Do 4pπ and 5gπ cross in LiHe⁴⁺?

An electron in ℝ³ has H = −½Δ − 3/r_A − 2/r_B in atomic units, with A and B fixed R apart. In ξ = (r_A+r_B)/R and η = (r_B−r_A)/R, the level 4pπ has axial angular momentum m = 1, 2 nodes in ξ and no node in η, and 5gπ has m = 1, no node in ξ and 3 nodes in η (the names are those of the united atom). Are their energies E(R) ever equal?

Bounds are rounded outwards (lower ones down, upper ones up). The column "apart by at least" and the percentage come from the printed bounds.

4pπ starts from charge 5's 4p as −25/32 + (5/32)R². At large R, 4pπ becomes A's n = 4 parabolic state with n₁ = 2, n₂ = 0, at −9/32. There it is about −9/32 − 2/R + 8/R².
5gπ starts from charge 5's 5g as −1/2 − 0.002944R². 2pπ, 3dπ, 4fπ and 5gπ never cross, so at large R they end at −9/8 (n = 2 on A), −1/2 (n = 2 on B), −1/2 (n = 3 on A) and −9/32 (n = 4 on A), 5gπ with parabolic numbers n₁ = 0, n₂ = 2. There it is about −9/32 − 2/R − 8/R².
These series put 4pπ lower at small R and 5gπ lower at large R.

With E = −2p²/R², 2r_Ar_B(H−E) is the sum of X = −∂(ξ²−1)∂ + 1/(ξ²−1) + p²(ξ²−1) − 5Rξ on ξ > 1 and Y = −∂(1−η²)∂ + 1/(1−η²) + p²(1−η²) − Rη on |η| < 1. 4pπ pairs X's third eigenvalue α with Y's lowest β, and 5gπ the lowest with the fourth. As α + β grows with p and vanishes at the level, a level is above a trial energy exactly when its α + β > 0 there. On Laguerre and Legendre series, X and Y are diagonal plus a sum of squares. Dropping the squares beyond a cut gives exact floors under α and β, and zeroing the coefficients beyond it gives ceilings.
At R = 3 and p = 1.58, 4pπ has α ≤ −4.3 and β ≤ 3.5, so α + β ≤ −0.8; 5gπ has α ≥ −20.4 and β ≥ 21.3, so α + β ≥ 0.9. So 4pπ < −2(1.58/3)² < 5gπ.
At R = 5 and p = 2.6, 4pπ has α ≥ −3.3 and β ≥ 5.3, so α + β ≥ 2; 5gπ has α ≤ −24.9 and β ≤ 23.8, so α + β ≤ −1.1. So 5gπ < −2(2.6/5)² < 4pπ.
Hence they cross between 3 and 5. At 5, cuts at N Laguerre and L Legendre terms give:
N | L | 5gπ | 4pπ | apart by at least | time
4 | 5 | [−0.667, −0.568] | [−0.507, −0.505] | 0.061 | 6 ms
4 | 7 | [−0.5755, −0.5745] | [−0.5063, −0.5058] | 0.0682 | 6 ms

Bisecting [3, 5], with cuts that enclose each level to 1/30 of their difference before rounding:
R | 4pπ | 5gπ | lower | N, L (each the larger of the two levels')
4 | [−0.538, −0.536] | [−0.552, −0.550] | 5gπ | 4, 7
3.5 | [−0.557, −0.555] | [−0.540, −0.539] | 4pπ | 4, 7
3.8 | [−0.5443, −0.5442] | [−0.5461, −0.5460] | 5gπ | 5, 8
3.6 | [−0.553, −0.551] | [−0.542, −0.541] | 4pπ | 4, 7
3.7 | [−0.5481, −0.5480] | [−0.5439, −0.5436] | 4pπ | 5, 7
3.75 | [−0.5462, −0.5461] | [−0.5449, −0.5448] | 4pπ | 5, 8
3.78 | [−0.54500, −0.54498] | [−0.54560, −0.54558] | 5gπ | 5, 8
3.76 | [−0.54575, −0.54574] | [−0.54512, −0.54511] | 4pπ | 5, 8
3.77 | [−0.545366, −0.545365] | [−0.545353, −0.545352] | 4pπ | 6, 9
A crossing lies in [3.77, 3.78], a range of 0.27%. The product RE falls as R grows, by the virial theorem, so the energy there is between 3.78×(−0.54499)/3.77 ≥ −0.5465 and 3.77×(−0.54536)/3.78 ≤ −0.5439, using long cuts for 4pπ's floor at 3.78 and its ceiling at 3.77.

There, uncertified, 4pπ has kinetic energy 0.403, ⟨ξ⟩ = 2.33 and ⟨η⟩ = 0.42 in its eigenfunctions of X and Y, and 5gπ has 0.635, 2.24 and −0.04, so the slopes differ by 0.232/3.77 ≈ 0.062. Both have m = 1, yet the non-crossing rule fails, because α is a further conserved quantity: about −4.11 for 4pπ and −22.1 for 5gπ.

Since RE falls, on a stretch [x, y] the difference 4pπ − 5gπ is at least (y × 4pπ's floor at y − x × 5gπ's ceiling at x)/y:
on [8.3, 10], (8.3×0.59 − 10×0.43)/10 ≥ 0.0597;
on [6.4, 8.3], (6.4×0.59 − 8.3×0.45)/8.3 ≥ 0.00493;
on [5.45, 6.4], (5.45×0.58 − 6.4×0.48)/6.4 ≥ 0.0139;
on [5, 5.45], (5×0.574 − 5.45×0.495)/5.45 ≥ 0.0316.
That excludes a crossing from 5 to 10.